Ground-state positivity for a compass model in a field on a triangle

Each site has a spin ½ with Pauli matrices X, Y, Z, and a string is a product of these. Without a trial state, bound ⟨O⟩ from below in every ground state, for
  (a) H = −2X₁X₂ − 2Y₁Y₃ − 2Z₂Z₃ − X₁ − X₂ − X₃
    O = X₁X₂
  (b) H = −X₁X₂ − Z₁Z₃ − Y₂Y₃ − X₁ − X₂ − X₃ − Z₁ − Z₂ − Z₃
    O = Z₁Z₃

Lower bounds are rounded down. Percentages come from the rounded numbers as printed.

(a) No operator A can lower a ground state's energy E₀, so ⟨A†[H, A]⟩ = ⟨A†(H − E₀)A⟩ ≥ 0. Write Re for the Hermitian part. Squares have nonnegative means in any state. Take
  A₁ = 3Z₁ − 3iY₁X₂ − 4iY₁ + 3Z₁X₂
    [H, A₁] = 18iY₁X₂ − 20Z₁ − 22Z₁X₂ + 18iY₁ − 12iX₁Y₃ − 12iX₁X₂Y₃ − 12Y₁Y₂Z₃ − 12iZ₁Y₂Z₃
    Re(A₁†[H, A₁]) = −252 + 256X₁X₂ − 252X₂ + 254X₁ + 72Y₁Y₃ + 72Y₁X₂Y₃ + 72Z₂Z₃ − 72X₁Z₂Z₃
  A₂ = 3Y₂ + 3iX₁Z₂ + 3X₁Y₂ + 4iZ₂
    [H, A₂] = −18iX₁Z₂ − 20Y₂ − 18iZ₂ − 22X₁Y₂ − 12Z₁Z₂Y₃ + 12iZ₁Y₂Y₃ + 12iX₂Z₃ + 12iX₁X₂Z₃
    Re(A₂†[H, A₂]) = −252 + 256X₁X₂ + 254X₂ − 252X₁ + 72Y₁Y₃ − 72Y₁X₂Y₃ + 72Z₂Z₃ + 72X₁Z₂Z₃
  A₃ = 6Y₁ + 4iZ₁X₂ − 3Y₃ − 3Y₁Z₂Z₃
    A₃†A₃ = 70 − 48X₁X₂ − 36Y₁Y₃ − 36Z₂Z₃
Let W = Re(A₁†[H, A₁]) + Re(A₂†[H, A₂]) + 4A₃†A₃, and compare it with O term by term:
operator | coefficient in W | in 320·O
X₁X₂ | 256 + 256 + 4·(−48) = 320 | 320
X₂ | −252 + 254 = 2 | 0
X₁ | 254 − 252 = 2 | 0
Y₁Y₃ | 72 + 72 + 4·(−36) = 0 | 0
Y₁X₂Y₃ | 72 − 72 = 0 | 0
Z₂Z₃ | 72 + 72 + 4·(−36) = 0 | 0
X₁Z₂Z₃ | −72 + 72 = 0 | 0
1 | −252 − 252 + 4·70 = −224 | 0
So 320·O = W + 224 − 2X₂ − 2X₁. As ⟨W⟩ ≥ 0 and no string's mean exceeds 1 in size, ⟨O⟩ ≥ (224 − 2 − 2)/320 = 11/16 = 0.6875.

Numerically (uncertified) the mean is 0.816, of which the bound proves 84%.

(b) Take
  A₁ = 4Y₁ − 8iX₁ + Y₁Z₃
    [H, A₁] = −8iZ₁X₂ − 2iZ₁X₂Z₃ + 10iX₁Z₃ − 16Y₁Z₃ + 10iX₁ − 2iY₁Y₂X₃ − 8iZ₁ − 2iZ₁Z₃ + 2iY₁Y₃ − 16Y₁
    Re(A₁†[H, A₁]) = −160 + 34X₁X₂ + 16X₁X₂Z₃ + 178Z₁Z₃ − 160Z₃ + 178Z₁ + 2Y₂Y₃ + 34X₁ + 16X₁Z₃ + 2X₃
  A₂ = 3Y₃ − iZ₁X₃ + Z₁Y₃ − 3iX₃
    [H, A₂] = 2Y₁X₂X₃ + 2iY₁X₂Y₃ + 8iZ₁X₃ − 8Y₃ + 8iX₃ − 8Z₁Y₃ + 2Z₁Y₂Z₃ + 6Y₂Z₃ + 2Y₁X₃ + 2iY₁Y₃ − 6iZ₃ − 2iZ₁Z₃
    Re(A₂†[H, A₂]) = −64 + 4X₁X₂ − 4X₁X₂Z₃ + 64Z₁Z₃ + 64Z₃ − 64Z₁ + 4X₁ − 4X₁Z₃ + 20Y₂Y₃ + 20X₃ + 12Z₁Y₂Y₃ + 12Z₁X₃
  A₃ = 9Z₁Z₃ − 7Z₁ + 5Z₃ + 8iZ₁Y₂X₃ − 8iZ₁Y₃
    A₃†A₃ = 283 − 126Z₃ + 90Z₁ − 144Y₂Y₃ − 144X₃ − 70Z₁Z₃ − 80Z₁Y₂Y₃ − 80Z₁X₃
Let W = 2Re(A₁†[H, A₁]) + 7Re(A₂†[H, A₂]) + A₃†A₃:
operator | in W | in 734·O
Z₁Z₃ | 2·178 + 7·64 − 70 = 734 | 734
X₁X₂ | 2·34 + 7·4 = 96 | 0
X₁X₂Z₃ | 2·16 + 7·(−4) = 4 | 0
Z₃ | 2·(−160) + 7·64 − 126 = 2 | 0
Z₁ | 2·178 + 7·(−64) + 90 = −2 | 0
Y₂Y₃ | 2·2 + 7·20 − 144 = 0 | 0
X₁ | 2·34 + 7·4 = 96 | 0
X₁Z₃ | 2·16 + 7·(−4) = 4 | 0
X₃ | 2·2 + 7·20 − 144 = 0 | 0
Z₁Y₂Y₃ | 7·12 − 80 = 4 | 0
Z₁X₃ | 7·12 − 80 = 4 | 0
1 | 2·(−160) + 7·(−64) + 283 = −485 | 0
So 734·O = W + 485 − 96X₁X₂ − 4X₁X₂Z₃ − 2Z₃ + 2Z₁ − 96X₁ − 4X₁Z₃ − 4Z₁Y₂Y₃ − 4Z₁X₃. Thus ⟨O⟩ ≥ (485 − 96 − 4 − 2 − 2 − 96 − 4 − 4 − 4)/734 = 273/734 ≥ 0.3719.

Numerically the mean is 0.615, of which the bound proves 60%.